Ten quantum particles joined as a tree with six leaves: bounds from springs

Ten distinguishable particles of mass 1, except that number 6 has mass 4, move in the two-dimensional continuum at zero total momentum. They are bonded along 1–2, 1–3, 1–6, 2–7, 3–4, 3–5, 7–8, 7–9, 7–10, and H = Σpᵢ²/2mᵢ + Σ_bonds v(r), with ħ = 1. Bound the ground-state energy E for v = −1/r and v = r³.

Bounds are rounded outwards (lower ones down, upper ones up), and the constants in their formulas in the safe direction. Percentages come from the printed numbers.

If the kinetic energy is at least Σap², with each p conjugate to its bond, then E is at least the sum of the lowest levels e(a) of ap² + v. The naive split divides each particle's 1/2m equally among its bonds. Any springs kr²/2 on the bonds give a split that wastes nothing: if their ground state has ⟨r²⟩ = D on a bond, then a = kD²/2 and p = Σₗ⟨rₗ·r⟩pₗ/⟨r²⟩ (optimized Hall–Post). In the tables D, a and e are rounded down in turn, and sums count each bond of a row. For k = 1 the normal modes' z = ω² solve (z − 1)³(4z⁶ − 57z⁵ + 293z⁴ − 651z³ + 585z² − 163z + 13) = 0, and are 0.139, 0.260, 1, 1, 1, 1.34, 2.94, 4.44, 5.13, so Σω = ΣD ≈ 11.13.
bonds | naive a | D | a
1–2 | 1/6 + 1/4 = 5/12 | 1.213665 | 0.736491
1–3 | 1/6 + 1/6 = 1/3 | 1.192141 | 0.710600
1–6 | 1/6 + 1/8 = 7/24 | 0.950637 | 0.451855
2–7 | 1/4 + 1/8 = 3/8 | 1.205882 | 0.727075
3–4, 3–5 | 1/6 + 1/2 = 2/3 | 1.325252 | 0.878146
7–8, 7–9, 7–10 | 1/8 + 1/2 = 5/8 | 1.304959 | 0.851458

For v = −1/r, scaling gives e(a) = −1/a. The best springs obey k ∝ 1/D^(3/2), solved by iteration (0.1 s) and rounded.
bond | naive e | e at k = 1 | tuned k | D | a | e
1–2 | −2.4000 | −1.3578 | 0.39 | 1.9010 | 0.7046 | −1.4193
1–3 | −3.0000 | −1.4073 | 0.4 | 1.8750 | 0.7031 | −1.4223
1–6 | −3.4286 | −2.2131 | 1 | 1.0164 | 0.5165 | −1.9362
2–7 | −2.6667 | −1.3754 | 0.34 | 2.0831 | 0.7376 | −1.3558
3–4 (×2) | −1.5000 | −1.1388 | 0.22 | 2.7819 | 0.8512 | −1.1749
7–8 (×3) | −1.6000 | −1.1745 | 0.23 | 2.7022 | 0.8397 | −1.1910
Summing over bonds gives E ≥ −19.2953 (naive), −12.1547 (k = 1) and −12.0564 (tuned k). Parabolas α + 0.914 kr²/2 that touch v lie above it, so envelope theory gives Σα + Σω ≤ −9.0411 + 6.3048 × √0.914, and E ≤ −3.0135. A Gaussian with variances sD has ⟨H⟩ ≤ 1.5762/s − 7.7259/√s, so E ≤ −9.4672 at s = 0.166. Write it as exp(−ρ²/4s). Any function of this hyperradius ρ sees at most −0.35027∇² − 31.389/ρ in 18 dimensions, the operator that reproduces those terms, so E ≤ −9.7331. On a tree, a product of two-body ground states has no cross terms, so E ≤ 8 e(1) + e(5/8) ≤ −9.6000.
Thus −12.0564 ≤ E ≤ −9.7331. Relative to the best upper bound, the three splits fall short by 98%, 25% and 24%, and the envelope misses by 69%. Tuning the springs closes 4% of the gap left at k = 1.

For v = r³, scaling gives e(a) ≥ 2.18746 a^(3/5). The best springs obey k ∝ √D, solved by iteration (0.08 s) and rounded.
bond | naive e | e at k = 1 | tuned k | D | a | e
1–2 | 1.293 | 1.82070 | 0.97 | 1.236558 | 0.741601 | 1.82827
1–3 | 1.131 | 1.78203 | 0.96 | 1.217865 | 0.711933 | 1.78403
1–6 | 1.044 | 1.35812 | 0.87 | 1.010545 | 0.444222 | 1.34431
2–7 | 1.214 | 1.80670 | 0.96 | 1.229008 | 0.725021 | 1.80364
3–4 (×2) | 1.715 | 2.02339 | 1 | 1.326464 | 0.879753 | 2.02561
7–8 (×3) | 1.649 | 1.98626 | 0.99 | 1.312129 | 0.852232 | 1.98735
Summing over bonds gives E ≥ 13.059 (naive), 16.77311 (k = 1) and 16.77352 (tuned k). Parabolas α + 2.7 kr²/2 that touch v lie below it, so envelope theory gives Σα + Σω ≥ −3.008 + 10.977 × √2.7, and E ≥ 15.029. A Gaussian with variances sD has ⟨H⟩ ≤ 2.7444/s + 47.609 s^(3/2), so E ≤ 16.844 at s = 0.272. Functions of its hyperradius see at most −0.60987∇² + 0.59887 ρ³ in 18 dimensions, so E ≤ 16.830. On a tree, a product of two-body ground states has no cross terms, so E ≤ 8 e(1) + e(5/8) ≤ 19.150, as e(1) ≤ 2.18747.
Thus 16.77352 ≤ E ≤ 16.830. Relative to the best upper bound, the three splits fall short by 22%, 0.34% and 0.34%, and the envelope misses by 11%. Tuning the springs closes under 1% of the gap left at k = 1.